A nonomino in the magnetic field B = 2

■ ■ · ·
■ ■ ■ ■
■ ■ ■ ·

These unit squares have the origin at the picture's lower left corner. Bound the lowest eigenvalue λ₁ of the continuum (−i∇ − A)², with curl A = B and hard walls.

Bounds, including that on |A|, are rounded outwards (lower ones down, upper ones up). Percentages come from the printed bounds.

The flux is 2×9/2π = 2.86 quanta. Take A = B(−0.6y + 0.9, 0.4x − 0.6).

hull corner | A/B | squared
(0, 3) | (−0.9, −0.6) | 1.17
(0, 0) | (0.9, −0.6) | 1.17
(3, 0) | (0.9, 0.6) | 1.17
(4, 1) | (0.3, 1) | 1.09
(4, 2) | (−0.3, 1) | 1.09
(2, 3) | (−0.9, 0.2) | 0.85

So |A| ≤ 1.09B, and by the triangle inequality no √λₙ moves faster than 1.09 per unit of B. If the bound so carried for level n exceeds Ritz value n − 1, Lehmann–Goerisch restores tight lower bounds below n. Each step thus spends at least one level. At B = 0, where Lehmann–Goerisch starts the chain from Liu's bound on a higher level, 2.6981 ≤ λ₁ ≤ 2.6983. Each row carries one bound to the next field, checks it against the Ritz value below it, and encloses λ₁ there.

at the old B | new B | carried bound | Ritz | λ₁
λ₁₉ ≥ 35.44 | 0.14 | (√35.44 − 0.1526)² ≥ 33.64 | λ₁₈ ≤ 33.13 | 2.700 to 2.701
λ₁₈ ≥ 32.87 | 0.32 | (√32.87 − 0.1962)² ≥ 30.65 | λ₁₇ ≤ 30.03 | 2.710 to 2.711
λ₁₆ ≥ 29.67 | 0.42 | (√29.67 − 0.109)² ≥ 28.49 | λ₁₅ ≤ 28.12 | 2.718 to 2.719
λ₁₅ ≥ 27.97 | 0.52 | (√27.97 − 0.109)² ≥ 26.82 | λ₁₄ ≤ 26.56 | 2.729 to 2.730
λ₁₄ ≥ 26.33 | 0.66 | (√26.33 − 0.1526)² ≥ 24.78 | λ₁₃ ≤ 24.51 | 2.748 to 2.749
λ₁₃ ≥ 24.41 | 0.7 | (√24.41 − 0.0436)² ≥ 23.98 | λ₁₂ ≤ 23.58 | 2.755 to 2.756
λ₁₂ ≥ 23.43 | 0.92 | (√23.43 − 0.2398)² ≥ 21.16 | λ₁₁ ≤ 20.95 | 2.796 to 2.797
λ₁₁ ≥ 20.90 | 1 | (√20.90 − 0.0872)² ≥ 20.11 | λ₁₀ ≤ 19.94 | 2.814 to 2.815
λ₁₀ ≥ 19.81 | 1.18 | (√19.81 − 0.1962)² ≥ 18.10 | λ₉ ≤ 17.95 | 2.859 to 2.860
λ₉ ≥ 17.91 | 1.44 | (√17.91 − 0.2834)² ≥ 15.59 | λ₈ ≤ 15.38 | 2.936 to 2.938
λ₈ ≥ 15.32 | 1.48 | (√15.32 − 0.0436)² ≥ 14.98 | λ₇ ≤ 14.91 | 2.950 to 2.951
λ₇ ≥ 14.84 | 1.7 | (√14.84 − 0.2398)² ≥ 13.04 | λ₆ ≤ 12.85 | 3.029 to 3.030
λ₆ ≥ 12.82 | 1.96 | (√12.82 − 0.2834)² ≥ 10.87 | λ₅ ≤ 10.69 | 3.135 to 3.136
λ₅ ≥ 10.64 | 2 | (√10.64 − 0.0436)² ≥ 10.35 | λ₄ ≤ 10.14 | 3.15293 to 3.15318

After 14 steps with 996 quintic functions (2.9 s), 3.15293 ≤ λ₁ ≤ 3.15318, a width of 0.055% of the magnetic shift, which is about 3.15318 − 2.6981 = 0.45508. Also 5.108 ≤ λ₂ ≤ 5.109 and 7.303 ≤ λ₃ ≤ 7.305. The Landau bound λ₁ ≥ B reaches 63% of λ₁, and the diamagnetic bound, which is the field-free 2.6981, reaches 86%. Uncertified, the field-free state has the position covariance C ≈ [0.285, −0.059; −0.059, 0.260], so its shift B² det C/tr C ≈ 0.518 in the best linear gauge is 1.14 times the true one.